A lower bound from overlapping impurity models for the dication of hexacene in the Hubbard model

The neutral parent is C₂₆H₁₆, with the SMILES c1ccc2cc3cc4cc5cc6ccccc6cc5cc4cc3cc2c1. Its 26 carbons, numbered in that order, have one π orbital each, and the 31 bonds are 1–2–…–26, 1–26, 4–25, 6–23, 8–21, 10–19 and 12–17. The Hamiltonian is H = −t Σ hᵢⱼ + U Σ nᵢ↑nᵢ↓, where hᵢⱼ = Σσ (c†ᵢσ cⱼσ + h.c.) hops along a bond. Here t = 1 and U = 2, so energies are in units of t.

We bound E₀, the lowest energy of this finite lattice model with 24 π electrons, by writing H as small impurity models plus free electrons.

Bounds are rounded outwards (lower ones down, upper ones up). Gaps and their percentages come from the printed numbers.

The Hückel levels are ±2.513, ±2.370, ±2.142, ±1.843, ±1.513, ±1.502, ±1.370, ±1.169, ±1.142, ±1, ±0.843, ±0.502 and ±0.169, so 24 free electrons close a shell below a gap of 0.333. The best determinant found, which breaks spin symmetry with |n↑ − n↓| up to 0.08, gives −24.679 and a matrix-product state of bond dimension 320 gives E₀ ≤ −26.234. The difference, 1.555, serves as the correlation energy.

Let P be the spin-summed density matrix of free electrons at a temperature τ. For τ = 0.5, the best of seven tried for single atoms, the chemical potential is −0.24 and the occupations, each rounded from its full value, are 1.98, 1.97, 1.96, 1.92, 1.85 (×2), 1.81, 1.73, 1.72, 1.64, 1.54, 1.26, 0.93, 0.61, 0.37, 0.21, 0.15, 0.12, 0.11, 0.08, 0.06 (×2), 0.03, 0.02 and 0.01 (×2). In P, atom i is tied to just one other orbital, its bath fᵢ ∝ Σ Pᵢⱼcⱼ over j ≠ i. Since 2n↑n↓ = (n − 1)² + (n − 1), we take from H, for each atom, the two-orbital piece (nᵢ − 1)² − vΣσ(c†ᵢσfᵢσ + h.c.) + a(nᵢ − 1) + b(Σσ f†ᵢσfᵢσ − 1), with fᵢ normalized. What remains has no interaction, and the lowest energies of all the parts add up to a lower bound, although the fᵢ overlap. A piece's lowest energy is taken over all electron numbers. Below, fᵢ is row i of 100P, rounded and without its smallest entries, for the first of the equivalent atoms; v, a and b are tuned; and the slack is the piece's mean in the symmetry-averaged trial state less its bound.

atoms | fᵢ ∝ | v | a | b | energy ≥ | slack
1, 2, 14, 15 | 58c₂₆ + 56c₂ − 14c₄ − 7c₂₄ + 4c₃ + 3c₆ + 3c₂₅ | 0.49 | 0.49 | 0.38 | −0.6023 | 0.058
3, 13, 16, 26 | 58c₂ + 51c₄ − 16c₂₆ − 6c₆ + 5c₅ + 4c₁ − 4c₂₄ | 0.44 | 0.53 | 0.33 | −0.5247 | 0.081
4, 12, 17, 25 | 51c₃ + 51c₅ + 45c₂₅ − 14c₁ − 11c₂₃ − 6c₇ + 3c₂ + 3c₂₁ | 0.61 | 0.45 | 0.29 | −0.8229 | 0.059
5, 11, 18, 24 | 51c₄ + 51c₆ − 14c₂₄ − 7c₂ − 6c₈ + 5c₃ + 5c₇ − 4c₂₂ − 4c₂₆ | 0.4 | 0.63 | 0.27 | −0.4650 | 0.089
6, 10, 19, 23 | 51c₅ + 51c₇ + 45c₂₃ − 11c₂₁ − 11c₂₅ − 6c₃ − 6c₉ + 3c₁ + 3c₁₉ | 0.57 | 0.53 | 0.35 | −0.7504 | 0.059
7, 9, 20, 22 | 51c₆ + 51c₈ − 14c₂₂ − 6c₄ − 6c₁₀ + 5c₅ + 5c₉ − 4c₂₀ − 4c₂₄ | 0.44 | 0.62 | 0.31 | −0.5285 | 0.075
8, 21 | 51c₇ + 51c₉ + 45c₂₁ − 11c₁₉ − 11c₂₃ − 6c₅ − 6c₁₁ + 3c₁₇ + 3c₂₅ | 0.53 | 0.58 | 0.42 | −0.6765 | 0.061

The 26 pieces add up to at least −16.1282. H's one-body matrix less theirs has eigenvalues e = −2.350, −2.107, −1.917, −1.658, −1.431, −1.399, −1.246, −1.057, −1.012, −0.861, −0.817, −0.741, −0.739 (twice), −0.736, −0.734, −0.708, −0.677, −0.660, −0.557, −0.512, −0.426, −0.298, −0.004, 0.281 and 0.385, and the remainder is Σ e(n − 1) over those orbitals, plus (U/2)(24 − 26) = −2. With 24 electrons Σ e(n − 1) is at least −10.472, so E₀ ≥ −2 − 10.472 − 16.1282 = −28.6002. The 26 pieces' slacks add up to 1.806, which is 76% of the 2.3662 between this and the upper bound. The pieces take so much hopping that the gap at the Fermi level shrinks from 0.333 to almost nothing in the remainder.

With P unrounded, τ sets how far the baths reach. A piece can also be a bond with its baths (orthogonalized to it and each other), any one-body terms and tuned shares of U. Each bound is found and verified in about 0.5 s for atoms and 1.7 s for bonds, and gaps are shares of the correlation energy.

τ | neighbours' share of Σ Pᵢⱼ², i ≠ j | E₀ ≥ from 26 atoms | gap | E₀ ≥ from 31 bonds | gap
0.1 | 85% | −29.554 | 214% | −27.979 | 112%
0.2 | 88% | −29.050 | 181% | −27.739 | 97%
0.3 | 90% | −28.812 | 166% | −27.586 | 87%
0.5 | 95% | −28.567 | 150% | −27.443 | 78%
0.7 | 97% | −28.608 | 153% | −27.444 | 78%
1 | 99% | −28.853 | 168% | −27.555 | 85%
2 | 99.8% | −29.318 | 198% | −27.810 | 101%

At τ = 0.5, the 46 connected triples with their baths (up to six orbitals, 85 s) give E₀ ≥ −26.845, a gap of 39%. Without baths, the bounds and gaps are −35.818 (616%) for atoms, −33.374 (459%) for bonds, −30.496 (274%) for triples and −28.767 (163%) for connected sets of four. At best, −26.845 ≤ E₀ ≤ −26.234. At other U, the best of those temperatures give:

U | best determinant | E₀ ≤ | τ | E₀ ≥ from atoms | gap | τ | E₀ ≥ from bonds | gap
0.5 | −33.027 | −33.123 | 0.1 | −33.532 | 426% | 0.1 | −33.291 | 175%
1 | −30.242 | −30.630 | 0.3 | −31.621 | 255% | 0.1 | −31.141 | 132%
4 | −15.867 | −19.720 | 1 | −24.396 | 121% | 1 | −21.912 | 57%
8 | −9.627 | −13.287 | 2 | −20.079 | 186% | 2 | −16.809 | 96%